Lowest level of a polyomino of 19 squares with hard, free and attractive walls

· A · B ·
C D E F ·
G H I J K
L M N O ·
P Q R S ·

In the union of these 19 unit squares, a particle has the energy ∫|∇ψ|² + ∮αψ², so that ∂ψ/∂n + αψ = 0 on the boundary. Here α = −0.5 along the bottom of PQRS and the top of C; α = 0 (free, or Neumann) along the left of CGLP, the right of OS and the right of BF; and α = ∞ (hard, ψ = 0) on every other wall. Bound the lowest eigenvalue λ, in the continuum, and decide its sign. Also bound s = ∫ψ² over the walls with α = −0.5, for the normalized ground state.

Bounds are rounded outwards (lower ones down, upper ones up). Gaps and the bounds on s come from the printed numbers.

Along a straight run of squares, the energy per unit probability is at least the lowest level of an interval with the same length and end coefficients.

direction | runs | length | α at the ends | level ≥
along x | A | 1 | ∞, ∞ | 9.869
along x | B | 1 | 0, ∞ | 2.467
along x | CDEF, LMNO, PQRS | 4 | 0, 0 | 0
along x | GHIJK | 5 | 0, ∞ | 0.098
along y | ADHMQ, BFJOS | 5 | −0.5, ∞ | −0.243
along y | CGLP | 4 | −0.5, −0.5 | −0.360
along y | EINR | 4 | −0.5, ∞ | −0.230
along y | K | 1 | ∞, ∞ | 9.869

No square's two runs are cheaper than C's, so slicing gives λ ≥ −0.36.

From above, try a piecewise bilinear ψ with these corner values:

 ·  0  0  0  0  ·
 3  0  0  0  0  ·
 3  3  3  2  0  0
 7  7  6  5  0  0
12 12 11 10 10  ·
20 20 19 18 17  ·

Summed over A to S, ∫|∇ψ|² = (0 + 0 + 36 + 54 + 40 + 16 + 96 + 76 + 60 + 96 + 0 + 150 + 156 + 156 + 400 + 384 + 390 + 390 + 340)/6 = 1420/3 and ∫ψ² = (0 + 0 + 198 + 108 + 76 + 16 + 948 + 850 + 606 + 156 + 0 + 3324 + 2994 + 2382 + 1600 + 9408 + 8844 + 7764 + 6976)/36 = 23125/18. The integral of ψ² is 1432 where α = −0.5. So λ ≤ −4368/23125 ≤ −0.1888.

Hersch's method gives each shared edge its own number p, and adds p∫ψ² over that edge to the energy on one side and −p∫ψ² on the other, which changes nothing in total. Each square then separates into intervals with these Robin coefficients at their ends (α at walls), and λ is at least the lowest square's level. The table gives each interval's two coefficients and its ground state, with rounded constants and coordinates measured within the square, and adds up the exact levels, each rounded down.

square | x ends: ground state | y ends: ground state | level ≥
A | (∞, ∞): sin(πx) | (−3.18, ∞): sinh(3.17(1−y)) | 9.869 − 10.042 = −0.173
B | (∞, 0): sin(πx/2) | (−1.77, ∞): sinh(1.64(1−y)) | 2.467 − 2.697 = −0.230
C | (0, 0.77): cos(0.779x) | (−0.27, −0.5): cosh(0.916y − 0.30) | 0.607 − 0.840 = −0.233
D | (−0.77, 0.44): cosh(0.864(1−x) + 0.56) | (−0.52, 3.18): sin(0.724(1−y) + 0.22) | −0.748 + 0.524 = −0.224
E | (−0.44, 0.23): cosh(0.578(1−x) + 0.42) | (−0.96, ∞): sin(0.345(1−y)) | −0.335 + 0.119 = −0.216
F | (−0.23, 0): cosh(0.499(1−x)) | (−0.63, 1.77): sin(0.134(1−y) + 0.076) | −0.249 + 0.018 = −0.231
G | (0, 0.11): cos(0.326x) | (−0.46, 0.27): cosh(0.579(1−y) + 0.51) | 0.106 − 0.335 = −0.229
H | (−0.11, 0.17): cos(0.201x + 0.50) | (−0.52, 0.52): exp(−0.52y) | 0.040 − 0.271 = −0.231
I | (−0.17, 0.2): sinh(0.0629(1−x) + 0.33) | (−0.62, 0.96): sinh(0.479(1−y) + 0.55) | −0.004 − 0.230 = −0.234
J | (−0.2, 3.18): sin(1.06(1−x) + 0.32) | (−1.1, 0.63): cosh(1.17(1−y) + 0.60) | 1.128 − 1.359 = −0.231
K | (−3.18, ∞): sinh(3.17(1−x)) | (∞, ∞): sin(πy) | −10.042 + 9.869 = −0.173
L | (0, 0.03): cos(0.172x) | (−0.49, 0.46): cosh(0.508(1−y) + 1.5) | 0.029 − 0.258 = −0.229
M | (−0.03, 0.07): cos(0.193x + 0.15) | (−0.52, 0.52): exp(−0.52y) | 0.037 − 0.271 = −0.234
N | (−0.07, 0.11): cos(0.179x + 0.37) | (−0.55, 0.62): sinh(0.515(1−y) + 1.2) | 0.031 − 0.265 = −0.234
O | (−0.11, 0): cosh(0.338(1−x)) | (−0.59, 1.1): sinh(0.345(1−y) + 0.32) | −0.115 − 0.119 = −0.234
P | (0, 0.03): cos(0.172x) | (−0.5, 0.49): cosh(0.506(1−y) + 2.1) | 0.029 − 0.256 = −0.227
Q | (−0.03, 0.04): cos(0.0937x + 0.31) | (−0.5, 0.52): sinh(0.488(1−y) + 1.7) | 0.008 − 0.239 = −0.231
R | (−0.04, 0.03): cosh(0.106(1−x) + 0.29) | (−0.5, 0.55): sinh(0.470(1−y) + 1.3) | −0.012 − 0.222 = −0.234
S | (−0.03, 0): cosh(0.174(1−x)) | (−0.5, 0.59): sinh(0.446(1−y) + 0.99) | −0.031 − 0.200 = −0.231

Hence λ ≥ −0.234, set by I, M, N, O and R. Subdividing tightens this. Each row below uses the optimal p on its grid for the lower bound, and Rayleigh–Ritz with piecewise biquadratic functions for the upper one. The best trial state's kinetic energy is 0.344. Graded parts grow as 1:3:5:… from both ends.

parts per side | numbers p | functions | lower | upper | gap/kinetic energy | time
1 | 27 | 79 | −0.230 | −0.206 | 7.0% | 10 ms
2 equal | 130 | 311 | −0.226 | −0.209 | 4.9% | 20 ms
4 graded | 564 | 1231 | −0.2204 | −0.2129 | 2.2% | 70 ms
8 graded | 2344 | 4895 | −0.2175 | −0.2142 | 0.96% | 0.4 s
16 graded | 9552 | 19519 | −0.2162 | −0.2147 | 0.44% | 1.3 s

The attraction pulls λ below zero, which the bilinear trial state is the first to prove.

If α = −0.5 is changed to β, the old ground state shows that the new level is at most −0.2147 + (β + 0.5)s.

β | lower | upper | hence
−0.75 | −0.5480 | −0.5468 | s ≤ 1.34
−0.55 | −0.2743 | −0.2725 | s ≤ 1.20
−0.45 | −0.1629 | −0.1607 | s ≥ 1.03
−0.25 | 0.0157 | 0.0186 | s ≥ 0.921

The best biquadratic trial state has s = 1.12, with 99.0% along the bottom of PQRS and 1.0% along the top of C.